Two unequal rooms joined by two doors

The hard box 0 < x < 11, 0 < y < 4 has a thin hard wall at x = 6, open for 0 < y < 1 and 2 < y < 3. Bound the lowest levels of the continuum −∇².

Bounds, including those on the lowest level's shift, are rounded outwards (lower ones down, upper ones up). Gaps, percentages and the shift come from the printed numbers.

Without the wall, the first levels are 137π²/1936 = 0.6984 and 185π²/1936 = 0.9431. With the doors shut, the first is 13π²/144 = 0.89101. At energy E, the mode sin qy with q = mπ/4 has κ = √(q² − E), and with unit value at the wall and zero at both ends, its slope drops there by D = κ(coth 6κ + coth 5κ).

Weinstein's method lowers the levels by relaxing ψ = 0 on the wall to the single condition ∫gψ dy = 0. Take g = 7 on (1, 1.25), 5 on (1.25, 1.75), 12 on (1.75, 2), 10 on (3, 3.25) and 2 on (3.25, 4), so that G = ∫g sin qy dy = [7 cos(q) − 2 cos(5q/4) + 7 cos(7q/4) − 12 cos(2q) + 10 cos(3q) − 8 cos(13q/4) − 2 cos(4q)]/q. At E = 0.878:

m | κ | D | G | G²/D ≤
1 | 0.511028i | −7.532 | 8.639 | −9.908
2 | 1.2607 | 2.521 | 0.787 | 0.246
3 | 2.162 | 4.324 | 0.269 | 0.017
4 | 2.9986 | 5.997 | −6.041 | 6.086
5 | 3.8136 | 7.627 | 0.434 | 0.025
6 | 4.6183 | 9.237 | 2.730 | 0.807
7 | 5.417 | 10.83 | −2.382 | 0.524
8 | 6.213 | 12.43 | 0.477 | 0.019
9 | 7.006 | 14.01 | 1.818 | 0.236
10 | 7.798 | 15.60 | 0.909 | 0.053

The later terms add at most 1.810, for a total of at most −0.085. A negative total means that the constraint removes the one level below E, so λ₁ ≥ 0.878. From above, let ψ solve −∇²ψ = Eψ in each room. Across the doors it is piecewise linear, with 0 at the ends and 1 at 0.5 and 3 at 2.5. Its transform is F = [4 sin(q/2) − 2 sin(q) − 6 sin(2q) + 12 sin(5q/2) − 6 sin(3q)]/q². At E = 0.884:

m | κ | D | F | F²D ≤
1 | 0.5168653i | −13.616 | 1.5570 | −33.00
2 | 1.2583 | 2.517 | −0.671 | 1.14
3 | 2.1605 | 4.321 | −0.100 | 0.05
4 | 2.9976 | 5.995 | 1.621 | 15.76
5 | 3.813 | 7.626 | −0.080 | 0.05
6 | 4.6176 | 9.235 | −0.435 | 1.75
7 | 5.417 | 10.83 | 0.803 | 6.99
9 | 7.006 | 14.01 | −0.486 | 3.31
10 | 7.798 | 15.60 | 0.157 | 0.39
11 | 8.588 | 17.18 | 0.017 | 0.01

The modes that the table skips have F = 0. The later terms add at most 1.44, for a total of at most −2.11. This has the sign of ∫|∇ψ|² − Eψ², so λ₁ ≤ 0.884. With several functions of each kind the sums become matrices, whose negative eigenvalues count the levels. The first row below starts afresh, with a constant g on each piece of wall and a single hat function in each door, and later rows subdivide these, most finely near the wall's tips.

functions g, ψ | λ₁ | λ₂ | λ₃ | λ₄ | λ₁'s gap/shift | time
2, 2 | 0.8739 to 0.8835 | 0.989 to 1.001 | 1.644 to 1.684 | 2.093 to 2.147 | 86% | 0.1 s
7, 5 | 0.8782 to 0.8815 | 0.9940 to 0.9978 | 1.662 to 1.676 | 2.118 to 2.136 | 29% | 0.2 s
14, 12 | 0.87937 to 0.88019 | 0.9952 to 0.9963 | 1.667 to 1.671 | 2.124 to 2.129 | 7.3% | 0.2 s
31, 29 | 0.879740 to 0.879803 | 0.9956 to 0.9958 | 1.668 to 1.669 | 2.126 to 2.127 | 0.56% | 0.5 s

The shift of λ₁ from the shut room is 0.01120 to 0.01127, and the table divides by the first. That is 5.8% of what removing the wall would give, with 50% of it open.